First stop band of a dielectric stack of five layers

An infinite stack of period 1 has thicknesses d = 0.2, 0.05, 0.05, 0.5 and 0.2 and permittivities ε = 12, 6, 5, 6 and 16. Let ν be the period over the vacuum wavelength, and λ = (2πν)². At normal incidence −(p u′)′ = λ w u, with p = 1 and w = ε. Bound the edges ν₁ and ν₂ of the first gap.

Bounds are rounded outwards (lower ones down, upper ones up). Percentages come from the printed numbers, and those after “at least” are rounded down.

The edges are the two lowest antiperiodic eigenvalues λⱼ = 1/xⱼ, and by Hadamard's theorem the period's transfer matrix has (2 + tr T)/4 = Π(1 − λxⱼ). A layer with r = d/p, m = wd and φ² = λrm multiplies (u, pu′) by [[cos φ, r sin φ/φ], [−λm sin φ/φ, cos φ]]. The running product T is a power series with exact rational coefficients, shown here cut short and rounded:

through layer | r | m | T₁₁ | T₁₂ | T₂₁ | T₂₂
1 | 0.2 | 2.4 | 1 − 0.24λ + 0.0096λ² | 0.2 − 0.016λ | −2.4λ + 0.192λ² | 1 − 0.24λ + 0.0096λ²
2 | 0.05 | 0.3 | 1 − 0.3675λ + 0.021309λ² | 0.25 − 0.029625λ | −2.7λ + 0.28275λ² | 1 − 0.3075λ + 0.016359λ²
3 | 0.05 | 0.25 | 1 − 0.50875λ + 0.038032λ² | 0.3 − 0.046667λ | −2.95λ + 0.39202λ² | 1 − 0.37625λ + 0.025824λ²
4 | 0.5 | 3 | 1 − 2.7338λ + 1.0781λ² | 0.8 − 0.58479λ | −5.95λ + 4.8808λ² | 1 − 2.0263λ + 0.76676λ²
5 | 0.2 | 3.2 | 1 − 4.2438λ + 3.0731λ² | 1 − 1.2674λ | −9.15λ + 15.874λ² | 1 − 4.9063λ + 3.5766λ²

The full, unrounded product has
(2 + tr T)/4 ≈ 1 − 2.2875 λ + 1.662422 λ² − 0.4830012 λ³ + 0.07516612 λ⁴ − 0.007277814 λ⁵ + …

The xⱼ are the Green's operator's eigenvalues, all positive, and Newton's identities give its traces sₙ = Σ xⱼⁿ:
s₁ = Σr Σm/4 = 1×9.15/4 = 2.2875
s₂ ≈ 2.2875 s₁ − 1.662422 × 2 ≈ 1.907812
s₃ ≈ 2.2875 s₂ − 1.662422 s₁ + 0.4830012 × 3 ≈ 2.010333
s₄ ≈ 2.2875 s₃ − 1.662422 s₂ + 0.4830012 s₁ − 0.07516612 × 4 ≈ 2.231249
s₅ ≈ 2.2875 s₄ − 1.662422 s₃ + 0.4830012 s₂ − 0.07516612 s₁ + 0.007277814 × 5 ≈ 2.547882

Since x₁ ≤ s₁, ν₁ ≥ 0.105 (Lyapunov, Krein). The ratio sₙ/sₙ₋₁ bounds x₁ from below, being a weighted mean of the xⱼ. Likewise the roots of (s₃ − xs₂)(s₅ − xs₄) = (s₄ − xs₃)² are Ritz values, and bound x₁ and x₂ from below. From these s₂ to s₅, x² − 1.74275x + 0.666864 ≈ 0, so x₁ ≥ 1.1753 and x₂ ≥ 0.567. Each leaves less of s₅ for the other: x₁⁵ + x₂⁵ ≤ s₅, with x₂ ≤ x₁, gives x₁ ≤ 1.2001 and x₂ ≤ 0.789. The exact traces confirm all four. Without rounding, in terms of ν = 1/(2π√x), and ending at other traces, against a true gap of about 0.046913 (uncertified, from the roots of 2 + tr T):

last trace | ν₁ | ν₂ | share of the gap proved
1 | ≥ 0.105 | ≥ 0.148 | none
2 | [0.135, 0.175] | ≥ 0.161 | none
3 | [0.141, 0.156] | ≥ 0.163 | 14.9%
4 | [0.1439, 0.1502] | [0.168, 0.356] | 37.9%
5 | [0.1452, 0.1469] | [0.179, 0.212] | 68.4%
6 | [0.14575, 0.14592] | [0.1893, 0.1952] | 92.5%
7 | [0.145806, 0.145821] | [0.19216, 0.19308] | 98.8%
8 | [0.1458113, 0.1458125] | [0.19264, 0.19278] | 99.8%
9 | [0.1458117, 0.1458119] | [0.192712, 0.192733] | 99.97%

Nine traces take 25 ms and forbid 0.1458119 < ν < 0.192712, a band 28% as wide as its central frequency. By their upper bounds, the two edges supply at least 52% and 29% of s₁, and 84% and 15% of s₃. The travel time is Σ√(rm) ≈ 0.6928 + 0.1225 + 0.1118 + 1.225 + 0.8000, so Bragg's condition gives ν ≈ 0.169, inside the gap.